¹⁰⁵Sn in the d5/2–g7/2–s1/2–d3/2–h11/2 shell model with a contact force, spin 11/2

¹⁰⁵Sn is modelled as five neutrons outside an inert ¹⁰⁰Sn core, in the finite basis of the orbits 1d5/2, 0g7/2, 2s1/2, 1d3/2 and 0h11/2 at ε = 0, 0.2, 2.4, 2.6 and 3 MeV. They interact only through the contact force −C b³ δ(r₁ − r₂), for oscillator orbitals of length b, with C = 60 MeV. Bound E, the lowest of the 1,635 levels with spin I = 11/2 and either parity.

Bounds are rounded outwards (lower ones down, upper ones up). Gaps come from the printed numbers, and each set of other percentages is rounded to sum to 100%, counting any unlisted rest.

Some diagonal elements of the interaction V, in MeV:
d5/2–d5/2, J = 0, 2, 4: −2.10, −0.48, −0.20
d5/2–g7/2, J = 1…6: 0, −0.07, 0, −0.16, 0, −0.44
d5/2–s1/2, J = 2, 3: −0.54, 0
g7/2–g7/2, J = 0, 2, 4, 6: −2.30, −0.55, −0.27, −0.13
g7/2–s1/2, J = 3, 4: 0, −0.25
s1/2–s1/2, J = 0: −1.92
Between J = 0 pairs in d5/2, g7/2, s1/2, d3/2, h11/2, V ≈ [−2.10, −1.09, −0.78, −1.71, −1.26; −1.09, −2.30, −0.55, −0.89, −2.43; −0.78, −0.55, −1.92, −0.64, −0.64; −1.71, −0.89, −0.64, −1.40, −1.03; −1.26, −2.43, −0.64, −1.03, −2.84].

Average over all determinants of (d5/2)⁵. Pair counts times means of the unrounded V are 10·(−0.420) for d5/2–d5/2. With Σε = 0, this centroid, taken without regard to spin, is −4.20.

H is the sum over 10 pairs of V + (ε₁ + ε₂)/4, whose lowest eigenvalues are at least −6.148 (J = 0⁺), −1.736 (J = 2⁺), −1.601 (J = 0⁺) and −0.847 (J = 4⁺). So E ≥ 10·(−6.148) ≥ −61.48. By Sasaki's bound one pair state holds at most (5 − 1)/2 = 2 pairs, so filling the multiplets gives E ≥ 2·(−6.148) + 8·(−1.736) ≥ −26.19.

Minimizing ⟨H⟩ over two-body density matrices that obey necessary conditions gives a lower bound. Coupled to good angular momentum, the matrix has 160 entries, with ⟨I²⟩ = 143/4 (which fixes the spin only on average). D, Q and G require ⟨O†O⟩ ≥ 0 for O = aa, a†a† and a†a, and T1 and T2 require ⟨O†O + OO†⟩ ≥ 0 for a†a†a† and a†a†a, in blocks labelled by the rank and parity of O. Where a row's optimum clearly violates a block not yet imposed, one is named.
conditions | blocks, largest size | E ≥ | gap | violated eigenvalue | time
D | 17, 9 | −40.40 | 1292% | G(1⁺): −0.60 | 50 ms
DQ | 34, 9 | −40.40 | 1292% | G(1⁺): −0.60 | 90 ms
DG | 37, 14 | −11.16 | 168% | T2(3/2⁺): −0.040 | 0.1 s
DQG | 54, 14 | −11.16 | 168% | T2(3/2⁺): −0.040 | 0.3 s
+T1 | 81, 37 | −11.16 | 168% | T2(3/2⁺): −0.040 | 1 s
+T2 | 112, 118 | −10.68 | 149% | – | 13 s
From above, diagonalization in the better parity sector (4,601 states, 0.1 s) gives −6.80. So −10.68 ≤ E ≤ −6.80 MeV, with the lower bound from the +T2 row, whose own certificate isn't printed. Gaps to that upper bound are shares of 2.60 MeV, the trial state's gain below the centroid.

In the trial state, the DQG certificate's squares make up its gap of 4.36 MeV (G 91%, D 9%). Of its 20 G blocks, these matter most. Listed, from unrounded values, are the lowest eigenvalue at the DQ optimum, the MeV lost if the block is dropped, its squares' value in the trial state, and the main transitions in its leading square.
block | eigenvalue | loss | value | transitions
(1⁺) | −0.60 | 3.3 | 0.42 | 40% h11/2→h11/2, 20% g7/2→g7/2, 17% d3/2→d5/2
(3⁺) | −0.60 | 1.4 | 1.09 | 93% h11/2→h11/2
(2⁻) | −0.35 | 0.30 | 0.59 | 84% h11/2→g7/2, 16% g7/2→h11/2
(5⁺) | −0.60 | 0.30 | 0.26 | 58% h11/2→h11/2, 30% g7/2→g7/2, 10% d5/2→d5/2
(3⁻) | −0.23 | 0.14 | 0.43 | 46% h11/2→d5/2, 38% h11/2→g7/2, 8% g7/2→h11/2
(4⁻) | −0.19 | 0.11 | 0.49 | 33% h11/2→g7/2, 27% h11/2→d3/2, 20% d3/2→h11/2
(2⁺) | −0.58 | 0.072 | 0.004 | 31% d3/2→g7/2, 13% s1/2→d3/2, 12% g7/2→d5/2
(6⁻) | −0.19 | 0.034 | 0.40 | 24% h11/2→g7/2, 20% h11/2→d5/2, 18% h11/2→s1/2

The orbits' occupations (uncertified), and the number of pairs in the fullest J = 0 state:
optimum | d5/2 | g7/2 | s1/2 | d3/2 | h11/2 | pairs
DQ | 1.19 | 1.62 | 0.37 | 0.63 | 1.19 | 6.90
DQG | 1.85 | 1.99 | 0.13 | 0.31 | 0.71 | 2.06
+T1 | 1.85 | 1.99 | 0.13 | 0.31 | 0.71 | 2.06
+T2 | 1.82 | 2.00 | 0.12 | 0.31 | 0.76 | 2.00
diagonalization | 1.54 | 1.73 | 0.10 | 0.24 | 1.38 | 1.76

The lowest level of each of these spins, with the same H, has these two lower bounds and upper bound:
I | DQG | +T2 | E ≤
1/2 | −11.75 | −11.67 | −7.33
3/2 | −11.71 | −11.60 | −7.22
5/2 | −11.63 | −11.48 | −9.10
7/2 | −11.52 | −11.28 | −9.01
9/2 | −11.37 | −11.01 | −5.50
11/2 | −11.16 | −10.68 | −6.80
13/2 | −10.92 | −10.27 | −4.95
These figures can't order I = 1/2, 3/2, 7/2, 9/2, 11/2 or 13/2 against I = 5/2.